The first gap of a non-separable two-dimensional optical lattice, without searching the zone

An atom in the infinite continuum has H = −(∂x² + ∂y²) + V, of period 2π in each coordinate, with

V = −2.5 C₁ − 2 C₂ − 0.8 C₃ − C₄ + 0.8 C₅
C₁ = cos x
C₂ = cos y
C₃ = cos 2x
C₄ = cos x cos y
C₅ = cos 2y

All quantities are dimensionless, and Eₙ(k) is the nth Bloch level. Bound Δ = min E₂(k) − max E₁(k).

Bounds are rounded outwards (lower ones down, upper ones up). Percentages and bounds on Δ come from the printed numbers.

First compare with separable potentials. For factors in [−1, 1], a product falls short of 1 by at most the sum of their shortfalls, and is at most the mean of their squares. Both bounds are exact at the origin:

−1 + cos x + cos y ≤ C₄ ≤ 1/2 + (1/4) cos 2x + (1/4) cos 2y
V ≥ V₋ = −0.5 − 2.5 cos x − 1.05 cos 2x − 2 cos y + 0.55 cos 2y
V ≤ V₊ = 1 − 3.5 cos x − 0.8 cos 2x − 3 cos y + 0.8 cos 2y

Their bands are sums of one-dimensional bands, whose edges are periodic or antiperiodic levels. Leaving out the constants:

axis | V₋: band 1 starts above | V₋: band 2 starts above | V₊: band 1 ends below
x | −1.915 | 0.790 | −2.628
y | −0.926 | 0.359 | −1.567

So E₁ ≤ 1 − 2.628 − 1.567 = −3.195 and, exciting along y, E₂ ≥ −0.5 − 1.915 + 0.359 = −2.056. That proves Δ ≥ 1.139.

Next put walls at x, y = ±π. Every Bloch state is allowed by free (Neumann) walls, and every state within hard (Dirichlet) walls obeys any Bloch condition. So at all k, E₂ is at least the second free level N₂, and E₁ at most the first hard level D₁. The box's states separate by parity. Term by term V ≥ −(2.5×1 + 2×1 + 0.8×1 + 1×1 + 0.8×1) = −7.1, and subdividing the cell proves V ≥ v = −5.51.

The factor cosⁿ(x/2) vanishes on the walls, and has ⟨−∂x²⟩ = n²/(8n − 4) and ⟨cos hx⟩ = n!²/[(n − h)!(n + h)!]. The product with n = 6 and 3 has kinetic energy 9/11 + 9/20, and ⟨C₁⟩ = 6/7, ⟨C₂⟩ = 3/4, ⟨C₃⟩ = 15/28, ⟨C₄⟩ = 9/14 and ⟨C₅⟩ = 3/10. So D₁ ≤ −3.206, which with the bound from V₋ gives Δ ≥ 1.15.

N₂ is the least of the second all-even free level and the other parities' lowest ones.

In large bases of sines and cosines, Ritz's method and a Schur complement, with V ≥ −5.51 on the omitted functions, give:

walls | first function | its energy | lowest level | second level
free | 1 | 0 | [−3.244, −3.243] | [−0.014, −0.013]
free | sin(y/2) | 1.25 | [−1.74059, −1.74058] | –
free | sin(x/2) | 1.5 | [−0.410, −0.409] | –
free | sin(x/2) sin(y/2) | 2.5 | [0.896, 0.897] | –
hard | cos(x/2) cos(y/2) | −2 | [−3.23944, −3.23943] | –

So N₂ ≥ −1.74059, from the sin(y/2) level, D₁ ≤ −3.23943, and Δ ≥ 1.49884. Conversely, E₂ ≤ −1.74058 at k = (0, 1/2) and E₁ ≥ −3.23944 at (1/2, 1/2), so Δ ≤ 1.49886. Reflected in the walls, a box's states are Bloch states, and here the walls lose nothing within the precision. Smaller bases, with at least one function for each level, fall short of that upper bound on Δ as follows.

kinetic energy up to | free functions | N₂ ≥ | D₁ ≤ | Δ ≥ | relative shortfall | time
1 | 6 | −4.72 | −1.99 | −2.73 | 282% | 8 ms
2.5 | 13 | −3.70 | −3.01 | −0.69 | 146% | 18 ms
5 | 22 | −2.15 | −3.10 | 0.95 | 37% | 8 ms
10 | 39 | −1.762 | −3.228 | 1.466 | 2.2% | 9 ms
20 | 71 | −1.74064 | −3.23904 | 1.49840 | 0.031% | 11 ms
40 | 139 | −1.74059 | −3.23943 | 1.49884 | 0.0013% | 16 ms

Moving one pair of walls to 0 and 2π gives N₂ ≥ −3.243 and D₁ ≤ −0.403 for x; N₂ ≥ −3.24 and D₁ ≤ −1.739 for y. Each of these fails to separate the bands.